Bound states of a waveguide link with two leads

· · · A · · · ·
· · B C D · · ·
· · E F · · · ·
· · G H I J K L
M N O · P · Q ·
↓ · ↓ · · · · ·

The lettered columns are 2, 2, 2, 2, 2, 3, 3 and 3 wide, and the rows, from the top, 3, 2, 1, 1 and 2 high. Each arrow continues its row or column to infinity. With hard walls, bound the eigenvalues λₙ of −∇² below the continuum.

Bounds are rounded outwards (lower ones down, upper ones up). Gaps and binding energies come from the printed numbers.

The leads are 2 wide, so the continuum's edge is π²/4 = 2.467401. Cutting off the leads and separating these pieces, with Neumann conditions on all sides that aren't entirely wall, can only lower any level that lies below the edge:

piece | size | hard on | levels/π²
A | 2×3 | left, right, top | too high: (1/2)² + (1/6)² = 5/18
BCEFGH | 4×4 | left | (1/8)² + 0 = 1/64; (1/8)² + (1/4)² = 5/64; (3/8)² + 0 = 9/64; (3/8)² + (1/4)² = 13/64; too high: (1/8)² + (1/2)² = 17/64
D | 2×2 | right, bottom, top | too high: (1/4)² + (1/2)² = 5/16
IJKL | 11×1 | right, top | too high: (1/22)² + (1/2)² = 61/242
M | 2×2 | left, top | (1/4)² + (1/4)² = 1/8; too high: (1/4)² + (3/4)² = 5/8
N | 2×2 | bottom, top | too high: 0 + (1/2)² = 1/4
O | 2×2 | right | (1/4)² + 0 = 1/16; too high: (1/4)² + (1/2)² = 5/16
P | 2×2 | left, right, bottom | too high: (1/2)² + (1/4)² = 5/16
Q | 3×2 | left, right, bottom | (1/3)² + (1/4)² = 25/144; too high: (2/3)² + (1/4)² = 73/144

With seven values below 1/4, at most seven levels lie there. Hard walls around BCEFGH (4×4, with 1/8) and KQ (3×3, with 2/9) prove at least two.

Cut each lead off. A hard wall at the cut raises the levels. A Robin wall with the coefficient κ = √(t − ε), where t is that lead's threshold, can only lower any level that lies below the energy ε. With ε at the edge, finite elements (Lehmann–Goerisch from below, Ritz from above) bracket the count:

lead kept, in widths | Robin levels ≥ | hard levels ≤ | count | time
0 | 1.037, 1.710, 2.075, 2.149, 2.187, 2.917 | 1.041, 1.994, 2.150, 2.459, 2.916 | 4 to 5 | 0.7 s
1/2 | 1.039, 1.854, 2.149, 2.160, 2.296, 2.913 | 1.040, 1.913, 2.150, 2.239, 2.581 | 4 to 5 | 0.7 s
3/2 | 1.039, 1.881, 2.149, 2.185, 2.347, 2.682 | 1.040, 1.885, 2.150, 2.195, 2.402, 2.916 | 5 | 0.7 s

Putting ε at each level gives the lower bounds below, and trial tails that decay at the rate κ give the upper ones. Binding is the edge minus the upper bound.

n | κ | lower | upper | binding/edge | gap/binding
1 | 1.194 | 1.03967 | 1.03968 | 57.9% | 0.00070%
2 | 0.7643 | 1.88300 | 1.88309 | 23.7% | 0.015%
3 | 0.5635 | 2.14968 | 2.14975 | 12.9% | 0.022%
4 | 0.5268 | 2.18965 | 2.18979 | 11.3% | 0.050%
5 | 0.3155 | 2.36777 | 2.36782 | 4.04% | 0.050%

So exactly five levels lie below the edge. The maps give the trial probabilities in percent (uncertified), with the sign of ψ, or ± where both signs matter.

n = 1, with under 1% in the leads:
 ·  ·  ·  2  ·  ·  ·  ·
 ·  · 19 34  1  ·  ·  ·
 ·  · 16 17  ·  ·  ·  ·
 ·  ·  6  4 <1 <1 <1 <1
<1 <1  1  · <1  · <1  ·

n = 2, with 6% in the leads:
  ·   ·   ·  −3   ·   ·   ·   ·
  ·   ·  ±1 −17  −3   ·   ·   ·
  ·   ·  +5  ±1   ·   ·   ·   ·
  ·   · +13  +1  <1  <1  <1  <1
 +1 +10 +39   ·  <1   ·  <1   ·

n = 3, with under 1% in the leads:
  ·   ·   ·  <1   ·   ·   ·   ·
  ·   ·  <1  <1  <1   ·   ·   ·
  ·   ·  <1  <1   ·   ·   ·   ·
  ·   ·  <1  <1  <1  <1 +21  <1
 <1  <1  <1   ·  <1   · +79   ·

n = 4, with 9% in the leads:
  ·   ·   ·  +8   ·   ·   ·   ·
  ·   ·  −4 +23  +5   ·   ·   ·
  ·   ·  −9  −3   ·   ·   ·   ·
  ·   ·  −3  −2  <1  <1  <1  <1
 +8 +12 +14   ·  <1   ·  <1   ·

n = 5, with 41% in the leads:
  ·   ·   ·  −1   ·   ·   ·   ·
  ·   ·  +1  −2  −1   ·   ·   ·
  ·   ·  +1  <1   ·   ·   ·   ·
  ·   ·  <1  <1  <1  <1  <1  <1
+37  +8  −8   ·  <1   ·  <1   ·